Density-matrix bounds for H₃SiCHNH as the Si–C bond stretches, (8e, 8o)

The model geometry is Cs, with these bond lengths in Å: C–N 1.27; Si–C 1.90; N–H1 1.02; C–H2 1.10; Si–H3 1.49; Si–H4, Si–H5 1.49. Angles: N–C–Si 127°, H2–C–Si 118°, H3–Si–C 108°, H4–Si–C 110°, H1–N–C 112°. Dihedrals: H4–Si–C–N −120°, N–C–Si–H3 0°, H1–N–C–Si 0°, H2–C–Si–H3 180°. From there Si–C is set to r = 1.6, 1.9, 2.3, 2.8, 3.2, 3.8 and 4.8 Å, the pieces moving rigidly. At each point H is the Coulomb Hamiltonian of 8 electrons in the 8 natural orbitals of a ¹A′ CASSCF/cc-pVDZ solution, with 12 inner orbitals (10 a′, 2 a″) kept full. This finite model is defined by its integrals in double precision, and its lower bounds say nothing about the continuum.

Orbitals at 1.9 Å (Cs labels; main atomic weights):
1 (a′): σ(C–N, Si–C, Si–H); Si 3p 21%, H3 1s 19%, C 2s 19%
2 (a′): σ(C–N, Si–H3); N 2p 36%, H3 1s 20%, C 2p 19%
3 (a′): σ(Si–C, Si–H3); C 2p 36%, Si 3p 31%, H3 1s 17%
4 (a″): π(C–N); N 2p 53%, C 2p 45%
5 (a″): π*(C–N); C 2p 52%, N 2p 46%
6 (a′): σ*(Si–C, Si–H3); Si 3s 28%, Si 3p 18%, H3 1s 18%
7 (a′): σ*(C–N); C 2p 25%, N 2p 21%, C 2s 15%
8 (a′): σ*(Si–C, Si–H3); Si 3p 46%, C 2p 21%, non-valence 11%

E(r) is H's lowest singlet eigenvalue, in millihartree (mEh) from −384.126 hartree. The correlation energy will mean its depth below the restricted Hartree–Fock solution of H that is reached from Φ, the closed-shell determinant of these orbitals with most weight in that state. How do the lower bounds hold up along this path, and do MP2 or coupled cluster fall below them?

Energy bounds are rounded outwards (lower ones down, upper ones up), and MP2, CCSD and CCSD(T) energies towards E. The bounds' gaps, and the percentages that follow, come from the printed numbers.

⟨H⟩ is linear in the one- and two-electron density matrices (the moments), so its minimum under conditions that every state obeys is a lower bound, here certified in interval arithmetic. The minimizing moments are called the optimum. With annihilators a, occupations n = a†a and their total N, ⟨B†B⟩ ≥ 0 for any linear combination B of monomials aa (D), a†a† (Q) or a†a (G). For aaa (T1) or a†aa (T2), the three-electron terms cancel in ⟨B†B + BB†⟩ ≥ 0. The moments are spin-invariant, and obey the sum rules ⟨X(N − 8)⟩ = ⟨XS_z⟩ = 0 for X = 1 or a†a.

Full CI gives the trial state Ψ (¹A′), which is numerically exact, so the gaps below are the lower bounds' own slack.
r | natural occupations | weight of Φ | correlation energy | E ≤
1.6 Å | 1.99 1.98 1.98 1.93 0.07 0.02 0.02 0.01 | 0.94 | 93.7 | −42.141
1.9 Å | 1.98 1.98 1.98 1.93 0.07 0.02 0.02 0.01 | 0.94 | 97.4 | −97.392
2.3 Å | 1.98 1.98 1.95 1.93 0.07 0.05 0.02 0.02 | 0.92 | 106 | −75.191
2.8 Å | 1.98 1.98 1.92 1.86 0.14 0.08 0.02 0.02 | 0.88 | 122 | −27.513
3.2 Å | 1.98 1.98 1.92 1.71 0.29 0.08 0.02 0.02 | 0.80 | 142 | −0.794
3.8 Å | 1.98 1.98 1.92 1.42 0.59 0.08 0.02 0.02 | 0.67 | 180 | 17.703
4.8 Å | 1.98 1.98 1.92 1.12 0.89 0.08 0.02 0.02 | 0.52 | 234 | 23.928

Lower bounds, with each gap as a share of the correlation energy:
r | DQ | DQG | DQG+T1 | DQG+T1+T2
1.6 Å | −325 (302%) | −48.34 (6.6%) | −43.992 (2.0%) | −42.324 (0.20%)
1.9 Å | −445 (357%) | −103.85 (6.6%) | −99.193 (1.8%) | −97.597 (0.21%)
2.3 Å | −714 (603%) | −82.30 (6.7%) | −77.121 (1.8%) | −75.458 (0.25%)
2.8 Å | −879 (698%) | −34.93 (6.1%) | −29.72 (1.8%) | −27.849 (0.28%)
3.2 Å | −926 (652%) | −8.19 (5.2%) | −3.05 (1.6%) | −1.168 (0.26%)
3.8 Å | −981 (555%) | 10.63 (3.9%) | 15.63 (1.2%) | 17.316 (0.22%)
4.8 Å | −1089 (476%) | 17.26 (2.8%) | 22.145 (0.76%) | 23.552 (0.16%)
mean seconds | 0.1 | 0.2 | 0.5 | 4.1

Next is the DQG optimum, uncertified. An eigenvalue is the least value of a condition's mean square over B with coefficients of norm 1 (– if above −10⁻⁵).
r | DQG gap | largest difference from Ψ's occupations | T1 eigenvalue | T2 eigenvalue | gap closed by T1
1.6 Å | 6.199 | 0.0086 | −0.0042 | −0.0056 | 70%
1.9 Å | 6.458 | 0.0091 | −0.0049 | −0.0068 | 72%
2.3 Å | 7.109 | 0.010 | −0.0076 | −0.011 | 73%
2.8 Å | 7.417 | 0.013 | −0.011 | −0.015 | 70%
3.2 Å | 7.396 | 0.014 | −0.013 | −0.019 | 69%
3.8 Å | 7.073 | 0.015 | −0.015 | −0.022 | 71%
4.8 Å | 6.668 | 0.014 | −0.015 | −0.024 | 73%

At 1.9 Å, Ψ has the leading weights |22220000⟩ 0.936, |22202000⟩ 0.029, |21211010⟩ 0.0049 (digits are occupations of that point's natural orbitals, in order). The DQG optimum violates T2, for example on orbitals 1 [σ(C–N, Si–C, Si–H)], 2 [σ(C–N, Si–H3)], 3 [σ(Si–C, Si–H3)], 6 [σ*(Si–C, Si–H3)], 7 [σ*(C–N)] and 8 [σ*(Si–C, Si–H3)]. Take B₁ = a†₃↓a₈↑a₁↑, B₂ = a†₃↓a₇↑a₂↑ and B₃ = a†₃↓a₆↑a₃↑ (braces are anticommutators).
rounded mean of | Ψ | DQG
{B₁†, B₁} = n₁↑(1−n₃↓)n₈↑ + (1−n₁↑)n₃↓(1−n₈↑) = n₃↓ − n₁↑n₃↓ + n₁↑n₈↑ − n₃↓n₈↑ | 0.0074 | 0.0095
{B₂†, B₂} = n₂↑(1−n₃↓)n₇↑ + (1−n₂↑)n₃↓(1−n₇↑) | 0.0044 | 0.0041
{B₃†, B₃} = n₃↑(1−n₃↓)n₆↑ + (1−n₃↑)n₃↓(1−n₆↑) | 0.0062 | 0.0032
{B₁†, B₂} = [(1−n₃↓) + n₃↓]a†₁↑a†₈↑a₇↑a₂↑ = a†₁↑a†₈↑a₇↑a₂↑ | 0.0016 | 0.0014
{B₁†, B₃} = [(1−n₃↓) + n₃↓]a†₁↑a†₈↑a₆↑a₃↑ = a†₁↑a†₈↑a₆↑a₃↑ | 0.0041 | 0.0048
{B₂†, B₃} = [(1−n₃↓) + n₃↓]a†₂↑a†₇↑a₆↑a₃↑ = a†₂↑a†₇↑a₆↑a₃↑ | −0.0023 | −0.0022
For B = B₁ − B₂ − 2B₃, the last column gives ⟨B†B + BB†⟩ = 0.0095 + 0.0041 + 4×0.0032 − 2×0.0014 − 4×0.0048 − 4×0.0022 = −0.0044, against 0.0078 in Ψ. Alone, this 3×3 block gives E ≥ −103.82, closing 0.5% of the gap.

That optimum also violates T1, for example on orbitals 2 [σ(C–N, Si–H3)], 3 [σ(Si–C, Si–H3)], 6 [σ*(Si–C, Si–H3)], 7 [σ*(C–N)] and 8 [σ*(Si–C, Si–H3)]. Take B₁ = a₇↑a₆↑a₃↑, B₂ = a₈↑a₇↑a₂↑ and B₃ = a₈↑a₇↑a₃↑.
rounded mean of | Ψ | DQG
{B₁†, B₁} = n₃↑n₆↑n₇↑ + (1−n₃↑)(1−n₆↑)(1−n₇↑) = 1 − n₃↑ − n₆↑ − n₇↑ + n₃↑n₆↑ + n₃↑n₇↑ + n₆↑n₇↑ | 0.0045 | 0.0040
{B₂†, B₂} = n₂↑n₇↑n₈↑ + (1−n₂↑)(1−n₇↑)(1−n₈↑) | 0.0029 | 0.0028
{B₃†, B₃} = n₃↑n₇↑n₈↑ + (1−n₃↑)(1−n₇↑)(1−n₈↑) | 0.0043 | 0.0021
{B₁†, B₂} = −[n₇↑ + (1−n₇↑)]a†₃↑a†₆↑a₈↑a₂↑ = −a†₃↑a†₆↑a₈↑a₂↑ | −0.0004 | −0.0002
{B₁†, B₃} = −[n₃↑n₇↑ − (1−n₃↑)(1−n₇↑)]a†₆↑a₈↑ = (1 − n₃↑ − n₇↑)a†₆↑a₈↑ | 0.0017 | 0.0023
{B₂†, B₃} = [n₇↑n₈↑ − (1−n₇↑)(1−n₈↑)]a†₂↑a₃↑ = −(1 − n₇↑ − n₈↑)a†₂↑a₃↑ | 0.0017 | 0.0024
For B = B₁ + B₂ − 2B₃, the last column gives ⟨B†B + BB†⟩ = 0.0040 + 0.0028 + 4×0.0021 − 2×0.0002 − 4×0.0023 − 4×0.0024 = −0.0040, against 0.0102 in Ψ. Alone, this 3×3 block gains next to nothing.

At 2.8 Å, where the DQG gap is largest in mEh, Ψ has the leading weights |22220000⟩ 0.877, |22202000⟩ 0.062, |22020200⟩ 0.027. The DQG optimum violates T2, for example on orbitals 3 [π(C–N)], 4 [σ(Si–C)], 5 [σ*(Si–C)] and 6 [π*(C–N)]. Take B₁ = a†₄↓a₅↓a₃↑ and B₂ = a†₄↓a₆↓a₄↑.
rounded mean of | Ψ | DQG
{B₁†, B₁} = n₃↑(1−n₄↓)n₅↓ + (1−n₃↑)n₄↓(1−n₅↓) = n₄↓ − n₃↑n₄↓ + n₃↑n₅↓ − n₄↓n₅↓ | 0.096 | 0.097
{B₂†, B₂} = n₄↑(1−n₄↓)n₆↓ + (1−n₄↑)n₄↓(1−n₆↓) | 0.004 | 0.000
{B₁†, B₂} = [(1−n₄↓) + n₄↓]a†₃↑a†₅↓a₆↓a₄↑ = a†₃↑a†₅↓a₆↓a₄↑ | −0.015 | −0.025
In the last column B₂ has a mean square of about zero, which by Cauchy–Schwarz leaves no room for such a cross term. For B = B₁ + 3B₂, ⟨B†B + BB†⟩ = 0.097 + 9×0.000 − 6×0.025 = −0.053, against 0.042 in Ψ. Alone, this 2×2 block gives E ≥ −34.42, closing 6.9% of the gap.

That optimum also violates T1, for example on orbitals 3 [π(C–N)], 4 [σ(Si–C)], 5 [σ*(Si–C)] and 6 [π*(C–N)]. Take B₁ = a₅↓a₅↑a₃↑ and B₂ = a₆↓a₅↑a₄↑.
rounded mean of | Ψ | DQG
{B₁†, B₁} = n₃↑n₅↑n₅↓ + (1−n₃↑)(1−n₅↑)(1−n₅↓) = 1 − n₃↑ − n₅↑ − n₅↓ + n₃↑n₅↑ + n₃↑n₅↓ + n₅↑n₅↓ | 0.095 | 0.099
{B₂†, B₂} = n₄↑n₅↑n₆↓ + (1−n₄↑)(1−n₅↑)(1−n₆↓) | 0.004 | 0.001
{B₁†, B₂} = [n₅↑ + (1−n₅↑)]a†₃↑a†₅↓a₆↓a₄↑ = a†₃↑a†₅↓a₆↓a₄↑ | −0.015 | −0.025
In the last column the cross term's size exceeds the Cauchy–Schwarz limit √(0.099×0.001) = 0.010. For B = B₁ + 3B₂, ⟨B†B + BB†⟩ = 0.099 + 9×0.001 − 6×0.025 = −0.042, against 0.041 in Ψ. Alone, this 2×2 block gives E ≥ −34.57, closing 4.9% of the gap.

At 4.8 Å, Ψ has the leading weights |22220000⟩ 0.524, |22202000⟩ 0.414, |22020200⟩ 0.016. The DQG optimum violates T1, for example on orbitals 3 [π(C–N)], 4 [σ(Si–C)], 5 [σ*(Si–C)] and 6 [π*(C–N)]. Take B₁ = a₅↓a₅↑a₃↑ and B₂ = a₆↓a₅↑a₄↑.
rounded mean of | Ψ | DQG
{B₁†, B₁} = n₃↑n₅↑n₅↓ + (1−n₃↑)(1−n₅↑)(1−n₅↓) = 1 − n₃↑ − n₅↑ − n₅↓ + n₃↑n₅↑ + n₃↑n₅↓ + n₅↑n₅↓ | 0.442 | 0.446
{B₂†, B₂} = n₄↑n₅↑n₆↓ + (1−n₄↑)(1−n₅↑)(1−n₆↓) | 0.005 | 0.000
{B₁†, B₂} = [n₅↑ + (1−n₅↑)]a†₃↑a†₅↓a₆↓a₄↑ = a†₃↑a†₅↓a₆↓a₄↑ | 0.032 | 0.054
In the last column B₂ has a mean square of about zero, which by Cauchy–Schwarz leaves no room for such a cross term. For B = B₁ − 6B₂, ⟨B†B + BB†⟩ = 0.446 + 36×0.000 − 12×0.054 = −0.202, against 0.238 in Ψ. Alone, this 2×2 block, the better of two tried, gives E ≥ 17.40, closing 2.1% of the gap.

MP2, CCSD (iterated from the CISD amplitudes) and CCSD(T) are floating-point values for the same H, on the restricted Hartree–Fock solution that Φ relaxes to. A value below a lower bound is marked with the first rung that shows it. Unmarked values lie above E.
r | HOMO–LUMO gap (hartree) | MP2 | CCSD | CCSD(T)
1.6 Å | 0.70 | −22.9 | −41.65 | −41.80
1.9 Å | 0.71 | −76.1 | −96.87 | −97.06
2.3 Å | 0.72 | −49.7 | −74.53 | −74.83
2.8 Å | 0.49 | 7.5 | −26.46 | −27.14
3.2 Å | 0.36 | 46.4 | 0.92 | −0.54
3.8 Å | 0.25 | 84.3 | 20.7 | 17.15 < DQG+T1+T2
4.8 Å | 0.15 | 95.7 | 28.3 | 20.8 < DQG+T1
CCSD(T) is below this H's exact energy at 3.8 Å and 4.8 Å, at 4.8 Å by at least 23.552 − 20.8 = 2.752 mEh (1.2% of the correlation energy).

One point's lower bound and another's upper bound enclose E(4.8 Å) − E(1.9 Å), which the trial energies put at 121.32.
conditions | at least | at most | width over that
DQG | 17.26 − (−97.392) = 114.652 | 23.928 − (−103.85) = 127.778 | 11%
DQG+T1 | 22.145 − (−97.392) = 119.537 | 23.928 − (−99.193) = 123.121 | 3.0%
DQG+T1+T2 | 23.552 − (−97.392) = 120.944 | 23.928 − (−97.597) = 121.525 | 0.48%
DQG proves that 1.9 Å is the lowest of these points in this orbital space, whereas DQ cannot rule out 1.6 Å, 2.3 Å, 2.8 Å, 3.2 Å, 3.8 Å or 4.8 Å.